The spin of five strongly repelling electrons on a seven-site cluster with 10 bonds

The seven sites have one orbital each, and the 10 bonds are 1–2–3–4–5, 6–7, 1–6, 1–7, 2–6, 2–7 and 3–5. The Hamiltonian is H = −t Σ hᵢⱼ + U Σ nᵢ↑nᵢ↓, where hᵢⱼ = Σσ (c†ᵢσ cⱼσ + h.c.) hops along a bond. Here t = 1, so energies are in units of t.

This finite Hubbard model holds five electrons, and E(S) is its lowest energy with total spin S. Which spin does the ground state have at large U, and from which U on can that be proved?

Each U that suffices for the proof is rounded up, as are bounds marked ≤. Ratios come from the printed numbers.

The one-electron levels are −3.124885, −2, 0.363328, 1 (three times) and 1.761557. The fully polarized state fills the lowest five, for an energy of −2.7616 at any U. Let T be the hopping, P project on states with no doubly occupied site, and Q = 1 − P. At U = ∞ only PTP is left.

S | multiplets in P | in Q | lowest of T | lowest of PTP
1/2 | 105 | 385 | −9.8864 | −4.4860
3/2 | 84 | 140 | −6.8864 | −4.3136
5/2 | 21 | 0 | −2.7616 | −2.7616

The doublet wins at U = ∞, and since that state feels no repulsion, its energy E* ≈ −4.4860 is an upper bound at every U. For another spin, let γ be the height of PTP above E*, and κ the depth of T below E*, so that Q(H − E*)Q ≥ U − κ. With B = QTP, the Schur complement shows that this spin lies above E* once U > κ + ‖B(PTP − E*)⁻¹B†‖, and more crudely once U > κ + ‖B‖²/γ. For S = 3/2 the crude value is about 2.4004 + 13.42/0.1724. Keeping all of QHQ gives the exact U at which the spin passes E*. Each value is rounded up and verified (0.04 s in all), and covers every larger U. S = 5/2 has no states in Q, and stays above E*.

S | κ | γ | ‖B‖² | U that suffices: crude | with the resolvent | with all of QHQ
3/2 | 2.4004 | 0.1724 | 13.42 | 80.3 | 75.6 | 69.7

So the ground state is a doublet for every U ≥ 69.7. The crude test asks for 1.15 times that, and the resolvent for 1.08 times. The doublet's own energy is lower at finite U, and an upper bound found at one U holds for all smaller U. Using it in place of E* extends the proof a step at a time.

from U | E(1/2) ≤ | first other spin to reach it | proved down to U
69.7 | −4.7594 | 3/2 | 24.7
24.7 | −5.2186 | 3/2 | 9.98
9.98 | −6.0884 | 3/2 | 2.63
2.63 | −8.0566 | none | 0

Together these prove S = 1/2 for all U ≥ 0. Uncertified values of E(S) − E*, for the spins that depend on U, are:

U | S = 1/2 | S = 3/2
2 | −3.924 | −1.750
5 | −2.603 | −1.192
10 | −1.600 | −0.731
20 | −0.887 | −0.360
50 | −0.377 | −0.063
100 | −0.192 | 0.051
200 | −0.097 | 0.110

Other electron numbers N < 7 go the same way. Near ties at U = ∞ are left undecided.

N | E* | other S | κ | γ | ‖B‖² | U with the resolvent | with all of QHQ
2 | −5.1853 (S = 0) | 1 | −0.0604 | 0.0604 | 0.00 | 0 | 0
3 | −6.1867 (S = 1/2) | 3/2 | −1.4251 | 1.4251 | 0.00 | 0 | 0
4 | −6.1739 (S = 0) | 1 | 1.7125 | 0.8603 | 13.51 | 16.5 | 10.8
4 | the same | 2 | −2.4123 | 2.4123 | 0.00 | 0 | 0
6 | −2.437 (S = 0 or 1, within 0.01) | – | – | – | – | – | –